Casimir inequalities for a spin-(½, 3/2, 1) Heisenberg strip with three sites, one heptagon and one octagon per cell

Each cell n ∈ ℤ has spins aₙ, bₙ and cₙ of lengths ½, 3/2 and 1 (ħ = 1), and

H = Σₙ [aₙ·bₙ + aₙ·bₙ₊₁ + bₙ·cₙ + cₙ·aₙ₊₂].

Bound the ground-state energy per cell, e, in exact rationals by adding angular momenta.

Bounds and percentage ranges are rounded outwards (lower ends down, upper ends up), but a fraction's decimal after ≈ is rounded to the nearest. The gap and percentages come from the printed bounds.

Averaged over n, let x = ⟨aₙ·bₙ⟩, y = ⟨aₙ·bₙ₊₁⟩, z = ⟨bₙ·cₙ⟩ and u = ⟨cₙ·aₙ₊₂⟩, so that e = x + y + z + u. A block here is two groups of spins, with one coupling inside each and one between them. The pairs in a group of total length A add up to [A(A + 1) − Σs(s + 1)]/2, and groups of lengths A ≥ B have a scalar product in [−B(A + 1), AB]. A block's lowest level is a linear inequality on the means, and a linear program combines these.

Single bonds give x ≥ −5/4, y ≥ −5/4, z ≥ −5/2 and u ≥ −1, so e ≥ −5/4 − 5/4 − 5/2 − 1 = −6.

Blocks of three spins:
- a₁·(b₁ + b₂) ≥ −½×(3 + 1), so x + y ≥ −2 (the last optimum had −5/2).
- c₁·(b₁ + a₃) ≥ −1×(2 + 1), so z + u ≥ −3 (was −7/2).
Then e = (x + y) + (z + u) ≥ −2 − 3 = −5. An optimal point is x = −5/4, y = −3/4, z = −5/2, u = −1/2. Such blocks of four, five or six gain nothing in x, y, z and u alone.

Bring in the uncoupled p = ⟨aₙ·aₙ₊₁⟩, q = ⟨bₙ·bₙ₊₁⟩ and r = ⟨bₙ·aₙ₊₂⟩, which must cancel in the end:
- With b₁ + b₂ of length 0, 1, 2 or 3, 6 a₁·(b₁ + b₂) + b₁·b₂ is at least 0 − 15/4 = −15/4, −6 − 11/4 = −35/4, −9 − 3/4 = −39/4 or −12 + 9/4 = −39/4, so 6x + 6y + q ≥ −39/4.
- With a₂ + b₂ + a₃ of length ½, 3/2 or 5/2, −b₁·(a₂ + b₂ + a₃) + a₂·b₂ + a₂·a₃ + b₂·a₃ is at least −3/4 − 9/4 = −3, −9/4 − 3/4 = −3 or −15/4 + 7/4 = −2, so x + p − q − r ≥ −3.
- With b₁ + a₃ of length 1 or 2, 2 c₁·(b₁ + a₃) + b₁·a₃ is at least −4 − 5/4 = −21/4 or −6 + 3/4 = −21/4, so 2z + 2u + r ≥ −21/4.
- a₁·a₂ ≤ ½×½, so p ≤ 1/4.
Then e = (1/7)(6x + 6y + q) + (1/7)(x + p − q − r) + (1/7)y + (5/7)(z + u) + (1/7)(2z + 2u + r) − (1/7)p ≥ −39/28 − 3/7 − 5/28 − 15/7 − 3/4 − 1/28 = −69/14 ≈ −4.9286. An optimal point is x = −19/28, y = −5/4, z = −5/2, u = −1/2, p = 1/4, q = 51/28, r = 3/4.

All two-group blocks of up to six among nine consecutive spins (ordered a₁, b₁, c₁, a₂, …), with 24 unknowns, give e ≥ −4.7845 from 23 inequalities, a separate certificate that is not printed. The uncoupled p, q and r were picked with hindsight, by trying subsets of the means in this program's certificate.

From above, take products of blocks in which two groups at full length are coupled to their least total spin. The projection theorem gives the moments, and a bond between blocks has their product. Periods of 1, 2 and 3 cells were searched.
- Single spins, repeated every cell: point a₁, c₁ up and b₁ down. Then x = −3/4, y = −3/4, z = −3/2 and u = 1/2, so e ≤ −5/2 = −2.5.
- Pairs, repeated every cell: couple b₁ with c₁ to total spin ½, pointing down, so that ⟨b₁·c₁⟩ = −5/2, ⟨bᶻ₁⟩ = −5/6 and ⟨cᶻ₁⟩ = 1/3; point a₁ up. Then x = −5/12, y = −5/12, z = −5/2 and u = 1/6, so e ≤ −19/6 ≈ −3.1667.
- Up to five spins, repeated every cell: couple a₁ + c₁ (spin 3/2) with b₁ to a singlet, so that ⟨a₁·b₁⟩ = −5/4 and ⟨b₁·c₁⟩ = −5/2. Then x = −5/4, y = 0, z = −5/2 and u = 0, so e ≤ −15/4 = −3.75.

Numerically, locally translation-invariant density matrices on 8 spins certify e ≥ −4.647 (2 s for the best cluster tried), and a matrix-product state of bond dimension 32 certifies e ≤ −4.302 (1 s). The gap between the rational bounds −4.7845 (from all two-group blocks) and −15/4 is 1.03, about 24% of |e| ≈ 4.302. By the numerical bounds, the rational lower bound's own error is 13 to 47% of that gap.

The matrix-product state has x = −0.755, y = −0.814, z = −2.293, u = −0.440, p = 0.114, q = 0.839 and r = 0.478 (uncertified). Its excess over −69/14, which includes its own error, is the sum of each inequality's slack times its multiplier:

inequality | slack | multiplier | product
6x + 6y + q ≥ −39/4 | 1.175 | 1/7 | 0.168
x + p − q − r ≥ −3 | 1.042 | 1/7 | 0.149
y ≥ −5/4 | 0.436 | 1/7 | 0.062
z + u ≥ −3 | 0.267 | 5/7 | 0.191
2z + 2u + r ≥ −21/4 | 0.262 | 1/7 | 0.037
p ≤ 1/4 | 0.136 | 1/7 | 0.019

These products, from the rounded means, add up to 0.626.

With coupling J on the u bonds, e = x + y + z + Ju. Keep to coupled pairs. Other blocks then matter too:
- a₃·(c₁ + b₃ + b₄) ≥ −½×(4 + 1), so x + y + u ≥ −5/2.

J | optimal x, y, z, u | e ≥
0 to 2 | −3/4, −5/4, −5/2, −1/2 | −9/2 − (1/2)J
2 to 4 | −3/4, −3/4, −2, −1 | −7/2 − J